Bounds from closed walks for the Hubbard model on a chain with four-rings, hexagons and five sites per cell at n = 1

Spin-½ electrons move on an infinite one-dimensional lattice with sites A, B, C, D and E in each cell. Each cell's bonds, with the far end's cell offset in brackets, are of four types:
  α: A–C, B–D, with t = 1
  β: A–D, B–C, with t = 1
  γ: C–A(1), D–B(1), with t = 1
  δ: C–E, D–E, with t = 2
Coordination numbers are 3 for A and B, 4 for C and D, and 2 for E.

  H = −Σ_bonds t T_ij + Σ_sites U d_i,

with T_ij = Σ_σ (c†_iσ c_jσ + h.c.), n_i = n_i↑ + n_i↓ and d_i = n_i↑ n_i↓. Here U = 5. There is n = 1 electron per site, and e is the ground-state energy per site. What do closed walks prove about e and ⟨d⟩?

Bounds are rounded outwards (lower ones down, upper ones up). Gaps come from the printed bounds, as does the percentage after “at least”, which is rounded down.

The Langer–Mattis bound. The lattice is bipartite, with A, B and E on one side and C and D on the other, so averaging over particle–hole conjugation makes every ⟨n_iσ⟩ = ½. Then b_iσ = (2n_i,−σ − 1)c_iσ has {b, b†} = 1 and ⟨{c, b†}⟩ = 0, so c and b obey Pauli's principle as two orbitals would. Since d = (c†b + b†c)/4 + n_σ/2, H is quadratic in them apart from U/4 per site, and a level ε of the hopping matrix gives the block [[ε, 0.625], [0.625, 0]] for each spin. Filling the negative levels gives
  e ≥ 1.25 − avg √(ε² + 1.5625),
where avg is the mean over that matrix's spectrum. The Fermi sea in a staggered magnetic field ±Δ has ⟨d_i⟩ = ¼ − m_i², m_i being its staggered shift of ⟨n_i↑⟩. With |U|m² ≥ 2Δm − Δ²/|U|,
  e ≤ 1.25 + Δ²/5 − avg √(ε² + Δ²).

At wave number k the levels solve ε⁵ − (14 + 4 cos k)ε³ + (13 + 4 cos k)ε = 0. Let w count the walks of j steps to each site, weighted by the product of their t. Then Σw², averaged over the start, is M_2j = avg ε^2j.
  From A (and likewise B), by j:
    1: 1 on C(−1), C, D. Σw² = 3.
    2: 4 on E; 3 on A; 2 on E(−1), B; 1 on A(−1), B(−1), A(1), B(1). Σw² = 37.
    3: 14 on C, D; 9 on C(−1); 8 on D(−1); 2 on C(1), D(1); 1 on C(−2), D(−2). Σw² = 547.
    4: 56 on E; 37 on A; 36 on B; 34 on E(−1); 18 on A(−1), B(−1), A(1), B(1); 8 on E(1); 4 on E(−2); 2 on A(−2), B(−2), A(2), B(2). Σw² = 8349.
    5: 203 on C, D; 141 on C(−1); 140 on D(−1); 54 on C(1), D(1); 30 on C(−2), D(−2); 4 on C(2), D(2); 2 on C(−3), D(−3). Σw² = 129571.
  From C (and likewise D), by j:
    1: 2 on E; 1 on A, B, A(1). Σw² = 7.
    2: 7 on C; 6 on D; 1 on C(−1), D(−1), C(1), D(1). Σw² = 89.
    3: 26 on E; 14 on A, B; 9 on A(1); 8 on B(1); 4 on E(−1), E(1); 2 on A(−1), B(−1); 1 on A(2), B(2). Σw² = 1255.
    4: 89 on C; 88 on D; 26 on C(−1), D(−1), C(1), D(1); 2 on C(−2), D(−2), C(2), D(2). Σw² = 18385.
    5: 354 on E; 203 on A, B; 141 on A(1); 140 on B(1); 104 on E(−1), E(1); 54 on A(−1), B(−1); 30 on A(2), B(2); 8 on E(−2), E(2); 4 on A(−2), B(−2); 2 on A(3), B(3). Σw² = 276647.
    6: 1255 on C; 1254 on D; 519 on C(−1), D(−1), C(1), D(1); 78 on C(−2), D(−2), C(2), D(2); 4 on C(−3), D(−3), C(3), D(3). Σw² = 4249385.
  From E, by j:
    1: 2 on C, D. Σw² = 8.
    2: 8 on E; 4 on A, B; 2 on A(1), B(1). Σw² = 104.
    3: 26 on C, D; 4 on C(−1), D(−1), C(1), D(1). Σw² = 1416.
    4: 104 on E; 56 on A, B; 34 on A(1), B(1); 16 on E(−1), E(1); 8 on A(−1), B(−1); 4 on A(2), B(2). Σw² = 20072.
    5: 354 on C, D; 104 on C(−1), D(−1), C(1), D(1); 8 on C(−2), D(−2), C(2), D(2). Σw² = 294152.
    6: 1416 on E; 812 on A, B; 562 on A(1), B(1); 416 on E(−1), E(1); 216 on A(−1), B(−1); 120 on A(2), B(2); 32 on E(−2), E(2); 16 on A(−2), B(−2); 8 on A(3), B(3). Σw² = 4426344.
Carried on to j = 6, this gives M_2 = (2 × 3 + 2 × 7 + 8)/5 = 5.6, M_4 = (2 × 37 + 2 × 89 + 104)/5 = 71.2, M_6 = (2 × 547 + 2 × 1255 + 1416)/5 = 1004, M_8 = (2 × 8349 + 2 × 18385 + 20072)/5 = 14708, M_10 = 221317.6 and M_12 = 3399508.

In x = ε², the square root has negative even derivatives and positive odd ones. So Gauss's quadrature overestimates its mean, and Radau's, with an extra node at x = 0, underestimates it.
  One Gauss node, at M_2: e ≥ 1.25 − √(5.6 + 1.5625) ≥ −1.4263.
  One Radau node, at M_4/M_2 = 89/7 with weight M_2²/M_4 = 196/445, and Δ = 1.9: 1.25 + 0.722 − (249/445) × 1.9 − (196/445)√(89/7 + 3.61) gives e ≤ −0.8707.
More nodes are zeros of the orthogonal polynomials P_(j+1) = εP_j − a_j P_(j−1), with a_j = 5.6, 249/35, 1440/581, 40187/8964, ≈6.9740, ≈1.6528. Numbers marked ≈ are rounded from exact fractions, which the later steps use. An equation with ≈ has rounded coefficients, and the nodes solve the exact one. Each sum is of weight × square root, and its bound is certified from unrounded values.
  Gauss, to M_6: 83x² − 1261x + 1152 = 0 at 0.97630 and 14.21647; 0.65078 × 1.59336 + 0.34922 × 3.97228 ≈ 2.42413, so e ≥ −1.1742.
  Radau, to M_8, Δ = 1.9: 108x² − 2125x + 7655 = 0 at 4.74818 and 14.92775; 0.44998 × 1.90000 + 0.25645 × 2.89105 + 0.29357 × 4.30555 ≈ 2.86035, so e ≤ −0.8883.
  Gauss, to M_10: x³ − 26.65x² + 176.83x − 96.795 ≈ 0 at 0.600501, 10.117480 and 15.931906; 0.592934 × 1.470714 + 0.213503 × 3.417599 + 0.193563 × 4.182631 ≈ 2.411307, so e ≥ −1.1614.
  Radau, to M_12, Δ = 1.8: x³ − 28.303x² + 209.35x − 213.94 ≈ 0 at 1.21202, 10.90778 and 16.18289; 0.24640 × 1.80000 + 0.36181 × 2.10998 + 0.22348 × 3.76135 + 0.16831 × 4.40714 ≈ 2.78928, so e ≤ −0.8912.
Walks of 16 steps give −1.1602 ≤ e ≤ −0.8914, and of 24 or 32 steps give −1.1595 ≤ e ≤ −0.8914, in <0.1 s. By Radau's rule the lower formula is at most −1.1594.

Anderson's bound instead spreads one cell of H − μN over equivalent terms of an operator h on the sites A0 B0 C0 D0 E0 A1, numbered from 1, and takes its lowest level over all particle numbers. Sites are named by position, so B1 is site B of cell 1. The best weights, at μ = 2.5, round to
  h = −1.48 T_13 − 0.52 T_24 − 0.52 T_14 − 1.48 T_23 − 2 T_36 − 2.81 T_35 − 1.19 T_45 + 1.02 d_1 + 1.03 d_2 + 7.95 d_6 + 10.41 d_3 − 0.41 d_4 + 5 d_5 − 0.51 n_1 − 0.51 n_2 − 3.98 n_6 − 5.2 n_3 + 0.2 n_4 − 2.5 n_5.
With 0, 1, 2, … electrons the lowest levels are about 0.00, −8.19, −13.86, −16.69, −17.36, −17.80, −18.133, −17.81, −17.37, −16.69, −13.86, −8.19, 0.00. The proved minimum gives e ≥ [−18.1327 + 2.5 × 5]/5 ≥ −1.1266.
Below, U varies, and the best bounds' gap is relative to |upper bound|.
U | Langer–Mattis | cluster | upper bound | gap
1.25 | −1.6081 | −1.6749 | −1.5393 | 4.5%
2.5 | −1.4271 | −1.4527 | −1.2712 | 12%
5 | −1.1595 | −1.1266 | −0.8914 | 26%
10 | −0.8273 | −0.7256 | −0.5233 | 39%
20 | −0.5037 | −0.3989 | −0.2750 | 45%
The cluster is better at U = 5, 10 and 20. At large U the two formulas tend to −11.2/|U| and −5.6/|U|.

At U = 5, a matrix-product state of bond dimension 100 improves the upper bound to −0.9942, so at least 38% of the gap between the two 32-step bounds lies on the upper side. Thus −1.1266 ≤ e ≤ −0.9942. The lower bound comes from the cluster, as worked above. Since e is concave in U with slope ⟨d⟩, the chord to U = 10 gives ⟨d⟩ ≥ (−0.7256 + 0.9942)/5 ≥ 0.053, and that to U = 1.25 gives ⟨d⟩ ≤ (−0.9942 + 1.6081)/3.75 ≤ 0.164. Uncertified, the lower formula's slope is 0.089, and the best trial state has 0.109.